Raising a lower bound one Pauli string at a time: 8 electrons in 8 orbitals of cyclopropanone with its C2–C4 bond stretched to 1.90 Å

Cyclopropanone (C₃H₄O, SMILES O=C1CC1, with its heavy atoms numbered from the left), with its C2–C4 bond stretched from 1.46 to 1.90 Å. Bond lengths in Å: C2–C3 1.43; C3–C4 1.53; C4–H7 1.07. We keep 8 electrons in 8 delocalized RHF/6-31G* orbitals, named by their main parts, and freeze the other 22. Filled in the mean field: 1 = σ(C3–C4) + σ(C2–C3), 2 = σ(C3–C4) − σ(C2–C3) + σ(C4–H7), 3 = σ(C3–C4) − σ(C2–C3) − σ(C4–H7), 4 = sp(C2) − p(C4). Empty: 5 = σ*(C2–C4), 6 = σ*(C2–C3) + σ*(C3–C4), 7 = σ*(C2–C3) + σ*(C4–H7), 8 = σ*(C2–C3) − σ*(C3–C4) − σ*(C4–H7).

We keep only the states in which each of the orbital pairs (1, 8), (2, 7), (3, 6) and (4, 5) holds one up and one down electron. Each electron is then a qubit, which is 0 in the first orbital of its pair and 1 in the second. Qubits 1, 2, 3 and 4 are the pairs' up electrons, and 5, 6, 7 and 8 their down electrons. Leaving out states can only raise the energy, so a lower bound for these qubits is not one for the whole active space. In Pauli strings, with rounded coefficients in millihartree and without its constant or any very small terms, H is defined as the average of this sum and its image under the exchange of qubits 1 ↔ 5, 2 ↔ 6, 3 ↔ 7 and 4 ↔ 8:
−1272 Z1 − 18 X2 − 945 Z2 + 38 X3 − 676 Z3 + 10 X4 − 341 Z4 + 58 X1X2 − 15 X1Z2 + 60 Y1Y2 − 13 Z1X2 − 82 Z1Z2 − 12 X1X3 + 20 X1Z3 + 10 Y1Y3 + 10 Z1X3 − 20 Z1Z3 + 14 X1X4 − 12 X1Z4 − 2 Y1Y4 + 58 Z1X4 − 20 Z1Z4 + 61 X1X5 − 3 X1Z5 + 38 Z1Z5 − 57 X1X6 + 10 X1Z6 − 2 Z1Z6 − 88 X1X7 + 17 X1Z7 + 26 Z1X7 − 18 Z1Z7 + 27 X1X8 − 18 X1Z8 + 67 Z1X8 − 17 Z1Z8 − 48 X2X3 + 12 X2Z3 − 31 Y2Y3 − 29 Z2X3 − 34 Z2Z3 − 49 X2X4 + 13 X2Z4 − 15 Z2X4 + 72 X2X6 + 17 X2Z6 + 11 Z2Z6 + 32 X2X7 − 35 X2Z7 − 10 Z2X7 + 6 Z2Z7 − 81 X2X8 + 23 X2Z8 − 23 Z2X8 + 9 Z2Z8 + 45 X3X4 + 3 X3Z4 − 2 Y3Y4 − 19 Z3X4 − 2 Z3Z4 + 78 X3X7 − 38 X3Z7 + 19 Z3Z7 + 43 X3X8 − 8 Z3X8 + 3 Z3Z8 + 116 X4X8 − 70 X4Z8 + 20 Z4Z8

E₀ is the lowest eigenvalue of this H. Its energy is linear in the moments, the expectation values of Pauli strings. As H is real, we can take the state to be real, so that strings with an odd number of Y's have moment zero. We also average the state over the exchange, so that a string and its image have the same moment. Minimizing ⟨H⟩ over all values of the moments that meet a chosen set of necessary conditions is a semidefinite program, and gives a lower bound (the moment or sum-of-squares hierarchy, or bootstrap).

The conditions that we impose are:
- Box bounds: every moment is within ±1.
- The square O†O has ⟨O†O⟩ ≥ 0 for every real combination O of the operators in a chosen basis, so that their moment matrix ⟨A†B⟩ is positive semidefinite. The basis can hold 1 and any string on one or two qubits, times i if it has an odd number of Y's. Products follow from X² = Y² = Z² = 1, XY = iZ, YZ = iX and ZX = iY. A moment enters the program when it first appears in H or in a condition, so a larger basis can bring new unknowns. So we test a candidate on the known part of its matrix, leaving out the operators whose products with it are new moments.

This H is small enough to diagonalize, so we do that first. To make a trial state, we take the main kets of the exact lowest state, and optimize and round their amplitudes. This trial state, which we don't normalize, gives an upper bound. Its kets give the qubits in order, with Z = 1 on 0 and Z = −1 on 1.
ψ = 500|00000000⟩ − 77|00010001⟩ − 26|00100010⟩ − 17|01000100⟩ + 13|00010100⟩ + 13|01000001⟩ + 12|00010000⟩ + 12|00000001⟩ − 11|10001000⟩ + 11|00101000⟩ + 11|10000010⟩ − 8|00110000⟩ − 8|00000011⟩ + 7|01001000⟩ + 7|10000100⟩ − 7|00100100⟩ − 7|01000010⟩ − 6|00010010⟩ − 6|00100001⟩ + 4|01010000⟩ − 4|00011000⟩ − 4|10000001⟩ + 4|00000101⟩ + 4|00110011⟩ + 3|01100000⟩ + 3|00000110⟩ + 3|01010101⟩ − 2|01010001⟩ + 2|10011001⟩ − 2|00111001⟩ − 2|00010101⟩ − 2|10010011⟩
Its energy is U ≈ −3355.981, and its correlation energy, counted from its first ket, is 33. By the gap we mean U minus the lower bound, and by a gain or loss a rise or fall of the lower bound. We also use E₀ to judge our progress and decide when to stop.

We start with these operators in the basis:
Basis: 1, X1, iY1, Z1, X2, iY2, Z2, X3, iY3, Z3, X4, iY4, Z4, X5, iY5, Z5, X6, iY6, Z6, X7, iY7, Z7, X8, iY8, Z8
The bound is then −3363.24.

At each step we look for single operators or small groups that would rule out the current minimizer, and shortlist them, mainly by cheap estimates that use ψ. We try each candidate by solving again, and keep the one that raises the bound most per operator. Those that we show or work through are picked afterwards: the winner, and a sample that favours large gains and violations. Choices are made before rounding, and ties or very near ties are broken arbitrarily. Gains, losses and computed bounds follow from the rounded gaps, so a very small gain or loss shows as zero. Moments, matrix entries, weights and other diagnostics are each rounded from unrounded values, so they can disagree in the last digits, or show as zero when small. Numbers are computed in floating point unless they are called proved. Proved bounds are rounded outwards, and the windows between them come from the printed numbers, as do percentages. By the minimizer we mean the optimal moments, taken near their analytic centre if they aren't unique.

In tables, O combines the new operators, and perhaps some already in the basis, so that its square has a negative average at the minimizer.

Step 1. The gap is 7.26. We try 30 candidates, and show 7.
add | O | ⟨O†O⟩ | in ψ | gain
X4Z6 | X4 + 0.6 iY4 − 0.5 X4Z6 − 0.2 iY8 | −0.017 | 0.011 | 0.73
iX4Y8 | Z4 + Z8 + 0.7 iX4Y8 − 1.7 | −0.50 | 0.065 | 4.40
X4Z8 | X4 + 0.6 iY4 − 0.6 X4Z8 − 0.4 iY8 | −0.17 | 0.027 | 4.23
iY4X8 | Z4 + Z8 + 0.7 iY4X8 − 1.7 | −0.50 | 0.065 | 4.40
Y4Y8 | Z4 + Z8 + 0.7 Y4Y8 − 1.9 | −0.48 | 0.060 | 4.20
Z4X8 | X8 + 0.6 iY8 − 0.6 Z4X8 − 0.4 iY4 | −0.17 | 0.027 | 4.23
Z6X8 | iY8 + 0.9 Z6X8 − 0.4 iY4 | −0.059 | 0.025 | 0.66
We keep iX4Y8.

Step 2. The gap is 2.863. We try 30 candidates, and show 11.
(a) The minimizer has ⟨Z1Z2⟩ = 0.9995 (0.993 in ψ) and ⟨Y2Y6⟩ = 0.083. For O = iY6 + Z5X6 − 0.1 iY2,
⟨O†O⟩ = 2.01 − 2⟨Z1Z2⟩ − 0.2⟨Y2Y6⟩ = 2.0100 − 1.9990 − 0.0166 = −0.0056, against 0.010 in ψ.
Adding Z5X6 would bring in 12 new moments. It gains 0.727.
(b) The minimizer has ⟨Z3Z7⟩ = 0.957 (1.00 in ψ), ⟨Z3⟩ = 0.989, ⟨X3X7⟩ = −0.12 and ⟨Y3Y7⟩ = 0.12. For O = Z3 + Z7 + 0.2 iX3Y7 − 2,
⟨O†O⟩ = 6.04 + 2⟨Z3Z7⟩ − 0.4⟨Y3Y7⟩ − 8⟨Z3⟩ + 0.4⟨X3X7⟩ = 6.040 + 1.914 − 0.048 − 7.912 − 0.048 = −0.054, against 0.0092 in ψ.
Adding iX3Y7 would bring in 7 new moments. It gains 0.776.
Gains from other candidates: Z1X2 → 0.726; Z1Z6 → 0.477; Z1Z7 → 0.422; Z2Z7 → 0.609; iY3X7 → 0.776; Z3Z7 → 0.481; iZ4Y8 → 0.147; iZ5Y6 → 0.739; iZ6Y7 → 0.629.
We keep iX3Y7.

The dual solution is a certificate: it writes ⟨H⟩ as the bound plus nonnegative terms, such as weighted squares. A term's slack is its value in ψ, so the slacks add up to the gap and show where the bound, or ψ, falls short. In a tight certificate, an operator's square can therefore have a large weight only if the operator nearly annihilates ψ. A certificate's split into squares isn't unique, so squares that we quote in different places can come from different splits.

Step 3. The gap is 2.087. We try 30 candidates, and show 7.
Terms with most slack, taking at most one from each block: the square of Z5 + 0.99 Z1 − 0.79 Z2 − 0.77 Z6 + … with weight 21 has 0.6.
The off-diagonal moments that lower the minimizer's energy most, relative to ψ, are ⟨X2X6⟩ = −0.080 (−0.067 in ψ; coefficient 72 in ⟨H⟩, counting every term with this moment), ⟨X1X7⟩ = 0.053 (0.044 in ψ; coefficient −88 in ⟨H⟩), ⟨X2X8⟩ = 0.056 (0.048 in ψ; coefficient −81 in ⟨H⟩) and ⟨X1X5⟩ = −0.054 (−0.044 in ψ; coefficient 61 in ⟨H⟩).
The minimizer has ⟨Z1Z2⟩ = 0.9996 (0.993 in ψ), ⟨X1X3⟩ = 0.00, ⟨X1X5⟩ = −0.054 and ⟨X1X7⟩ = 0.053. For O = X5 + iY5Z6 + 0.05 X1 − 0.05 X3,
⟨O†O⟩ = 2.005 − 2⟨Z1Z2⟩ + 0.1⟨X1X5⟩ − 0.1⟨X1X7⟩ − 0.005⟨X1X3⟩ = 2.0050 − 1.9992 − 0.0054 − 0.0053 + 0.0000 = −0.0049, against 0.010 in ψ.
Adding iY5Z6 would bring in 8 new moments. It gains 0.706.
Other candidates:
add | O | ⟨O†O⟩ | in ψ | gain
Z1X2 | iY2 + Z1X2 − 0.1 iY6 + 0.06 iY8 | −0.0089 | 0.0080 | 0.702
iZ1Y2 | X2 + iZ1Y2 + 0.1 X6 − 0.06 X8 | −0.0084 | 0.0085 | 0.715
Z1Z5 | Z1 + Z5 − Z1Z5 − 1 | −0.029 | 0.0077 | 0.321
Z1Z6 | Z1 + Z6 − Z1Z6 − 1 | −0.038 | 0.0030 | 0.410
iY2Z5 | iY2 + 0.5 X2 − 0.5 iY2Z5 + 0.04 X6 − 0.03 X5 | −0.0024 | 0.0021 | 0.449
Z2Z6 | Z2 + Z6 − Z2Z6 − 1 | −0.050 | 0.018 | 0.328
We keep iZ1Y2.

Step 4. The gap is 1.372. We try 29 candidates, and show 9.
Terms with most slack: the square of X2 + 0.88 iY2 − 0.8 X8 − 0.77 X4 + … with weight 29 has 0.31.
Off the diagonal, the energy is lowered most by ⟨X2X6⟩ = −0.075 (−0.067 in ψ; coefficient 72 in ⟨H⟩), ⟨X1X7⟩ = 0.050 (0.044 in ψ; coefficient −88 in ⟨H⟩) and ⟨X2X8⟩ = 0.053 (0.048 in ψ; coefficient −81 in ⟨H⟩).
The minimizer has ⟨Z2Z6⟩ = 0.977 (0.995 in ψ), ⟨Z2⟩ = 0.9943, ⟨X2X6⟩ = −0.075 and ⟨Y2Y6⟩ = 0.076. For O = X2 + 0.5 iY2 − 0.5 X2Z6 − 0.1 iY6,
⟨O†O⟩ = 1.51 − 2⟨Z2⟩ + 0.5⟨Z2Z6⟩ − 0.1⟨Y2Y6⟩ + 0.1⟨X2X6⟩ = 1.5100 − 1.9886 + 0.4885 − 0.0076 − 0.0075 = −0.0052, against 0.0034 in ψ.
Adding X2Z6 would bring in 13 new moments. It gains 0.284.
Other candidates:
add | O | ⟨O†O⟩ | in ψ | gain
Z1Z5 | Z1 + Z5 − Z1Z5 − 1 | −0.025 | 0.0077 | 0.176
iY2Z6 | iY2 + 0.5 X2 − 0.5 iY2Z6 + 0.1 X6 | −0.0051 | 0.0034 | 0.296
Z2X6 | X6 + 0.5 iY6 − 0.5 Z2X6 − 0.1 iY2 | −0.0051 | 0.0034 | 0.284
Z2X6, iZ2Y6 | X6 + iY6 − Z2X6 − iZ2Y6 | −0.045 | 0.018 | 0.308
iZ2Y6 | iY6 + 0.5 X6 − 0.5 iZ2Y6 + 0.1 X2 | −0.0051 | 0.0034 | 0.301
Z2Z6 | Z2 + Z6 − Z2Z6 − 1 | −0.045 | 0.018 | 0.190
Z3Z6 | Z3 + Z6 − Z3Z6 − 1 | −0.032 | 0.0030 | 0.249
Z3Z7 | Z3 + Z7 − Z3Z7 + 0.2 iX3Y7 − 1 | −0.023 | 0.0004 | 0.180
We keep iZ2Y6.

Step 5. The gap is 1.071. We try 29 candidates, and show 12.
The minimizer has ⟨Z1Z5⟩ = 0.9877 (0.997 in ψ), ⟨Z1⟩ = 0.9969, ⟨X1X5⟩ = −0.049 and ⟨Y1Y5⟩ = 0.050. For O = iY1 + 0.5 X1 − 0.5 iY1Z5 + 0.05 X5,
⟨O†O⟩ = 1.5025 − 2⟨Z1⟩ + 0.5⟨Z1Z5⟩ + 0.05⟨X1X5⟩ − 0.05⟨Y1Y5⟩ = 1.5025 − 1.9938 + 0.4939 − 0.0025 − 0.0025 = −0.0024, against 0.0015 in ψ.
Adding iY1Z5 would bring in 8 new moments. It gains 0.235.
Gains from other candidates: iX1Y5 → 0.132; iY1X5 → 0.132; Z1X5 → 0.231; Z1X5 and iZ1Y5 → 0.238; iZ1Y5 → 0.234; Z1Z5 → 0.170; Z2X3 → 0.149; Z2X4 and X4Z6 → 0.051; Z2X6 → 0.007; iZ4Y8 → 0.108; iZ6Y7 → 0.161.
We keep iY1Z5.

Step 6. The gap is 0.836. We try 29 candidates, and show 10.
Terms with most slack: the square of Z3 − X8 − 0.97 X4 − 0.95 + … with weight 22 has 0.27.
Off the diagonal, the energy is lowered most by ⟨X2X8⟩ = 0.051 (0.048 in ψ; coefficient −81 in ⟨H⟩), ⟨X3X4⟩ = −0.034 (−0.027 in ψ; coefficient 45 in ⟨H⟩), ⟨X1X7⟩ = 0.0475 (0.0442 in ψ; coefficient −88 in ⟨H⟩) and ⟨X1X2⟩ = −0.007 (−0.003 in ψ; coefficient 58 in ⟨H⟩).
add | O | ⟨O†O⟩ | in ψ | gain
Z2X3 | iY3 + 0.53 Z2X3 + 0.47 X3 − 0.1 iY7 + 0.05 iY5 − 0.04 iY4 | −0.0012 | 0.0040 | 0.131
iZ2Y3 | X3 + 0.53 iZ2Y3 + 0.46 iY3 + 0.1 X7 − 0.05 X5 + 0.04 X4 | −0.00056 | 0.0045 | 0.142
iZ2Y4, iY4Z6 | iY4 − 0.93 iY4Z6 + 0.9 X4 + 0.8 iZ2Y4 + 0.27 X8 − 0.1 X6 | −0.0031 | 0.0095 | 0.057
Z2Z7 | Z2 + Z7 − Z2Z7 − 1 | −0.0074 | 0.0030 | 0.006
Z2X8, Z6X8 | iY8 + 0.94 X8 + 0.75 Z6X8 − 0.74 Z2X8 − 0.3 iY4 + 0.1 iY2 | −0.0047 | 0.0079 | 0.047
Z3Z7 | Z3 + Z7 − Z3Z7 + 0.2 iX3Y7 − 1 | −0.016 | 0.0004 | 0.028
iY4Z8 | iY4 + 0.55 X4 − 0.47 iY8 − 0.36 iY4Z8 − 0.17 X8 − 0.03 X6 | −0.00063 | 0.0015 | 0.081
iZ4Y8 | iY8 + 0.55 X8 − 0.47 iY4 − 0.36 iZ4Y8 − 0.17 X4 − 0.03 X2 | −0.00063 | 0.0015 | 0.086
Z4Z8 | Z4 − 0.86 Z4Z8 + 0.8 Z8 + 0.54 iX4Y8 − 0.9 | −0.013 | 0.0031 | 0.043
iZ6Y7 | X7 + 0.53 iZ6Y7 + 0.46 iY7 + 0.1 X3 − 0.05 X1 + 0.04 X8 | −0.00056 | 0.0045 | 0.145
We keep iZ6Y7. The new certificate has iZ6Y7 in the square of X7 + 0.93 iY7 + 0.07 iZ6Y7 + 0.15 + …, with weight 319.

Step 7. The gap is 0.691. We try 29 candidates, and show 9.
add | O | ⟨O†O⟩ | in ψ | gain
X1Z6, iY1Z6 | X1 + iY1 − X1Z6 − iY1Z6 | −0.015 | 0.0030 | 0.025
Z1Z6 | Z1 + Z6 − Z1Z6 − 1 | −0.015 | 0.0030 | 0.019
X2Z5 | X2 + 0.6 iY2 − 0.4 X2Z5 − 0.04 iY6 − 0.03 X5 + 0.03 iY8 | −0.0010 | 0.0011 | 0.021
X2Z5, iY2Z5 | X2 + iY2 − X2Z5 − iY2Z5 | −0.015 | 0.0030 | 0.026
Z2X5 | X5 + 0.72 iY5 − 0.29 Z2X5 − 0.03 iY1 + 0.03 iY2 + 0.03 iY3 | −0.00090 | 0.00095 | 0.023
Z2Z7 | Z2 + Z7 − Z2Z7 − 1 | −0.016 | 0.0030 | 0.019
Z4X6, iZ4Y6 | X6 + iY6 − Z4X6 − iZ4Y6 − 0.1 X4 | −0.020 | 0.0011 | 0.073
iZ4Y8 | iY8 + 0.55 X8 − 0.47 iY4 − 0.36 iZ4Y8 − 0.17 X4 − 0.03 X2 | −0.00060 | 0.0015 | 0.089
Z4Z8 | Z4 − 0.9 Z4Z8 + 0.8 Z8 + 0.54 iX4Y8 − 0.86 | −0.012 | 0.0031 | 0.046
We keep iZ4Y8.

Step 8. The gap is 0.602. We try 30 candidates, and show 10.
Terms with most slack: the square of X7 + 0.92 iY7 + 0.8 X4 + 0.61 iY4 + … with weight 97 has 0.18.
Off the diagonal, the energy is lowered most by ⟨X1X2⟩ = −0.007 (−0.003 in ψ; coefficient 58 in ⟨H⟩), ⟨X1X7⟩ = 0.0467 (0.0442 in ψ; coefficient −88 in ⟨H⟩), ⟨X3X4⟩ = −0.032 (−0.027 in ψ; coefficient 45 in ⟨H⟩) and ⟨X3Z7⟩ = 0.004 (−0.001 in ψ; coefficient −38 in ⟨H⟩).
add | O | ⟨O†O⟩ | in ψ | gain
X1Z6, iY1Z6 | X1 + iY1 − X1Z6 − iY1Z6 | −0.015 | 0.0030 | 0.019
Z1X6, iZ1Y6 | X6 + iY6 − Z1X6 − iZ1Y6 | −0.015 | 0.0030 | 0.020
X2Z5 | X2 + 0.6 iY2 − 0.4 X2Z5 − 0.04 iY6 − 0.03 X5 + 0.03 iY8 | −0.0010 | 0.0011 | 0.016
iZ2Y5 | iY5 + 0.72 X5 − 0.28 iZ2Y5 + 0.03 iY2 − 0.03 X3 − 0.03 iY1Z5 | −0.00092 | 0.00084 | 0.019
Z2Z7 | Z2 + Z7 − Z2Z7 − 1 | −0.016 | 0.0030 | 0.015
Y2Y8 | Z4 − Z8 + 0.96 Z6 − 0.95 Z2 + 0.1 Y2Y8 + 0.05 iZ4Y8 | −0.0043 | 0.019 | 0.018
iX4Y6 | Z4 − 0.93 Z5 − 0.9 Z2 + 0.9 Z6 + 0.3 iX4Y8 − 0.1 iX4Y6 | −0.0040 | 0.015 | 0.038
iY4X6 | Z4 − 0.94 Z2 − 0.94 Z5 + 0.9 Z6 + 0.3 iX4Y8 − 0.1 iY4X6 | −0.0053 | 0.014 | 0.030
Y4Y6 | Z4 − 0.95 Z5 − 0.93 Z2 + 0.9 Z6 + 0.3 iX4Y8 − 0.1 Y4Y6 | −0.0052 | 0.014 | 0.027
X4X8 | iX4Y8 + 0.95 X4X8 − 0.54 iY7 + 0.54 iZ6Y7 + 0.3 Z4 + 0.1 iX3Y7 | −0.0052 | 0.018 | 0.009
We keep iX4Y6.

Step 9. The gap is 0.564. We try 30 candidates, and show 10.
add | O | ⟨O†O⟩ | in ψ | gain
X1Z3, Z1X3, X3Z5 | Z1X3 + 0.7 iY1 + 0.7 X1Z3 + 0.6 iY3 − 0.4 X3Z5 | −0.0039 | 0.0049 | 0.016
X1Z6 | X1 + 0.74 iY1 − 0.27 X1Z6 − 0.03 iY5 + 0.03 iY6 + 0.03 iY7 | −0.00060 | 0.00087 | 0.014
iZ1Y6 | iY6 + 0.6 X6 − 0.4 iZ1Y6 − 0.04 iZ1Y2 − 0.03 X1 − 0.03 X4 | −0.00051 | 0.0012 | 0.016
iY2Z5 | iY2 + 0.6 X2 − 0.4 iY2Z5 − 0.04 iZ2Y6 − 0.03 X5 − 0.03 X8 | −0.00051 | 0.0012 | 0.016
Z2X5, iZ2Y5 | X5 + iY5 − Z2X5 − iZ2Y5 | −0.012 | 0.0030 | 0.015
Z2Z5 | Z2 + Z5 − Z2Z5 − 1 | −0.012 | 0.0030 | 0.011
Z2Z7 | Z2 + Z7 − Z2Z7 − 1 | −0.013 | 0.0030 | 0.011
iY3X4 | Z3 − 0.72 Z1 + 0.48 Z7 + 0.16 iX3Y7 + 0.03 iY3X4 − 0.75 | −0.00047 | 0.0060 | 0.037
Z3Z6 | Z3 + Z6 − Z3Z6 − 1 | −0.013 | 0.0030 | 0.011
Z3Z7 | Z3 + Z7 − Z3Z7 + 0.2 iX3Y7 − 1 | −0.012 | 0.0004 | 0.019
We keep iY3X4.

Step 10. The gap is 0.527. We try 30 candidates, and show 6.
add | O | ⟨O†O⟩ | in ψ | gain
Z1Z6 | Z1 + Z6 − Z1Z6 − 1 | −0.012 | 0.0030 | 0.009
iZ1Y7, X5X8, iY5X8 | iY7 − iZ1Y7 + X5X8 + iY5X8 | −0.019 | 0.010 | 0.014
iY2Z5 | iY2 + 0.6 X2 − 0.4 iY2Z5 − 0.04 iZ2Y6 − 0.03 X5 − 0.03 X8 | −0.00045 | 0.0012 | 0.013
Z2Z5 | Z2 + Z5 − Z2Z5 − 1 | −0.012 | 0.0030 | 0.009
Y3Y7 | X8 + iY8 + 0.95 iX3Y7 − 0.94 Y3Y7 + 0.3 X4 + 0.1 iX4Y8 | −0.012 | 0.021 | 0.014
iY3Z7 | (no short one found with round coefficients and a sizeable violation) | – | – | 0.026
We keep iY3Z7. The new certificate has iY3Z7 in the square of X7 + 0.93 iY7 + 0.14 X3 − 0.1 iY3Z7 + …, with weight 302.

Step 11. The gap is 0.501. We try 30 candidates, and show 8.
add | O | ⟨O†O⟩ | in ψ | gain
iZ1Y3 | X3 + iZ1Y3 + 0.1 X7 − 0.05 X5 + 0.04 X4 + 0.03 X8 | −0.0022 | 0.0059 | 0.038
iZ1Y6 | iY6 + 0.6 X6 − 0.4 iZ1Y6 − 0.04 iZ1Y2 − 0.03 X1 − 0.03 X4 | −0.00044 | 0.0012 | 0.016
Z1Z6 | Z1 + Z6 − Z1Z6 − 1 | −0.012 | 0.0030 | 0.011
iY2Z5 | iY2 + 0.6 X2 − 0.4 iY2Z5 − 0.04 iZ2Y6 − 0.03 X5 − 0.03 X8 | −0.00043 | 0.0012 | 0.016
X2Z7, iY2Z7 | X2 + iY2 − X2Z7 − iY2Z7 | −0.012 | 0.0030 | 0.016
X3X4 | iY2 − iZ1Y2 − 0.9 X3X4 − 0.9 iY3X4 | −0.050 | 0.017 | 0.001
Y3Y7 | X8 + iY8 + iX3Y7 − Y3Y7 + 0.3 X4 + 0.1 iX4Y8 | −0.015 | 0.022 | 0.014
iY5Z7 | X5 + 0.7 iY5 + 0.3 iY5Z7 − 0.05 X3 − 0.05 iY1Z5 − 0.03 X2 | −0.00074 | 0.0017 | 0.034
We keep iZ1Y3.

Step 12. The gap is 0.463. We try 29 candidates, and show 4.
add | O | ⟨O†O⟩ | in ψ | gain
iZ1Y7 | iZ1Y7 + 0.97 X7 − 0.46 iY3 + 0.4 X2 + 0.37 iY2 − 0.36 X3 | −0.00089 | 0.0031 | 0.022
X3Z5 | iY3 + X3Z5 − 0.1 iZ6Y7 − 0.03 iY4 − 0.03 iZ2Y6 − 0.02 iY8 | −0.00053 | 0.0033 | 0.015
Y3Y7 | X8 + iX3Y7 − Y3Y7 + iZ4Y8 + 0.1 iX4Y8 | −0.022 | 0.020 | 0.012
X4X6 | iY3 − iZ1Y3 + 0.9 X4X6 + 0.9 iX4Y6 | −0.040 | 0.012 | 0.001
We keep iZ1Y7.

Step 13. The gap is 0.441. We try 48 candidates, and show 8.
Off the diagonal, the energy is lowered most by ⟨X1X2⟩ = −0.007 (−0.003 in ψ; coefficient 58 in ⟨H⟩), ⟨X3Z7⟩ = 0.004 (−0.001 in ψ; coefficient −38 in ⟨H⟩) and ⟨X2X6⟩ = −0.0695 (−0.0671 in ψ; coefficient 72 in ⟨H⟩).
add | O | ⟨O†O⟩ | in ψ | gain
X1Z6, iY1Z6 | X1 + iY1 − X1Z6 − iY1Z6 + 0.06 iY6 | −0.0055 | 0.00013 | 0.002
iZ2Y3, X2X4, iY2X4 | iZ1Y3 + X2X4 + iY2X4 − 0.9 iZ2Y3 | −0.079 | 0.032 | 0.005
Z2Z7 | Z2 + Z7 − Z2Z7 − 1 | −0.0083 | 0.0030 | 0.002
X3X4 | iY2 − iZ1Y2 − 0.9 X3X4 − 0.9 iY3X4 | −0.082 | 0.017 | 0.002
Z3Z6 | Z3 + Z6 − Z3Z6 − 1 | −0.0083 | 0.0030 | 0.002
Y3Y7 | iX3Y7 − Y3Y7 + 0.1 Z3 + 0.1 iX4Y6 + 0.1 iX4Y8 | −0.024 | 0.023 | 0.011
X4X6 | iY3 − iZ1Y3 + 0.9 X4X6 + 0.9 iX4Y6 | −0.038 | 0.012 | 0.001
X5X8, iY5X8 | iY7 − iZ1Y7 + X5X8 + iY5X8 | −0.015 | 0.010 | 0.005
We keep Y3Y7.

Step 14. The gap is 0.430. We try 48 candidates, and show 7.
add | O | ⟨O†O⟩ | in ψ | gain
iY1Z2 | (no short one found with round coefficients and a sizeable violation) | – | – | 0.013
Z1Z6 | Z1 + Z6 − Z1Z6 − 1 | −0.0055 | 0.0030 | 0.001
iZ2Y3, X2X4, iY2X4 | iZ1Y3 + X2X4 + iY2X4 − 0.9 iZ2Y3 | −0.077 | 0.032 | 0.004
X2X4, iY2X4, X4X6 | iY3 − iZ1Y3 − X2X4 − iY2X4 − 0.1 X4X6 | −0.10 | 0.011 | 0.003
X3X4 | iY2 − iZ1Y2 − 0.9 X3X4 − 0.9 iY3X4 | −0.081 | 0.017 | 0.001
X4X6 | iY3 − iZ1Y3 + 0.9 X4X6 + 0.9 iX4Y6 | −0.037 | 0.012 | 0.001
iY4Z8 | X8 − 0.98 iY4Z8 + 0.97 iZ4Y8 − 0.96 X4 − 0.51 X2 − 0.47 iY2 | −0.00031 | 0.0026 | 0.012
We keep iY1Z2.

Step 15. The gap is 0.417. We try 48 candidates, and show 5.
Terms with most slack: the square of iY1 + 0.99 X1 + 0.47 X4 + 0.36 iY4 + … with weight 267 has 0.12.
add | O | ⟨O†O⟩ | in ψ | gain
Z1Z6 | Z1 + Z6 − Z1Z6 − 1 | −0.0047 | 0.0030 | 0.002
X3X4 | iY2 − iZ1Y2 − 0.8 X3X4 − 0.8 iY3X4 | −0.035 | 0.015 | 0.000
X4X6 | iY3 − iZ1Y3 + 0.9 X4X6 + 0.9 iX4Y6 | −0.041 | 0.012 | 0.000
iX4Y7 | (no short one found with round coefficients and a sizeable violation) | – | – | 0.012
iY4Z8 | X8 − 0.98 iY4Z8 − 0.97 X4 + 0.97 iZ4Y8 − 0.51 X2 − 0.47 iY2 | −0.00032 | 0.0026 | 0.011
We keep iX4Y7.

With 15 operators added, the bound is −3356.386 and the gap is 0.405. We stop here, because little is left to gain in this way.

The sum-of-squares certificate for the conditions that we chose, rounded to rational numbers and verified in exact arithmetic, proves E₀ ≥ −3356.386. These are some of its main squares:
weight | operator | slack
655 | iY1 + 0.99 X1 − 0.05 X6 + 0.05 X5 + … | 0.108
453 | X2 + 0.93 iY2 + 0.08 iY6 + 0.08 X6 + … | 0.068
273 | X7 + 0.89 iY7 + 0.14 X3 + 0.13 iY3 + … | 0.070
121 | X4 + 0.83 iY4 + 0.47 X8 + 0.42 iY8 + … | 0.090
77 | X3 + 0.97 iY3 − 0.11 X5 + 0.1 iZ1Y3 + … | 0.019
64 | iY6 + 0.94 X6 − 0.23 iY5 − 0.23 X5 + … | 0.012
To see why iY1 and X1 go together, note that iY1|00000000⟩ = −X1|00000000⟩. So this ket of ψ is annihilated by iY1 + X1. Its square averages to 0.005 in ψ, against 1.0 for iY1 alone.
Note that X2|00000000⟩ = −iY2|00000000⟩. So this ket of ψ is annihilated by X2 + iY2. Its square averages to 0.009 in ψ, against 1.0 for X2 alone.
Note that X7|00000000⟩ = −iY7|00000000⟩. So this ket of ψ is annihilated by X7 + iY7. Its square averages to 0.015 in ψ, against 1.0 for X7 alone.

With the trial state, we have proved −3356.386 ≤ E₀ ≤ −3355.980, a window of 0.406, or 1.2% of ψ's correlation energy. Our earlier diagonalization gave E₀ ≈ −3356.244, so the lower bound is off by 0.142 and the upper by 0.264.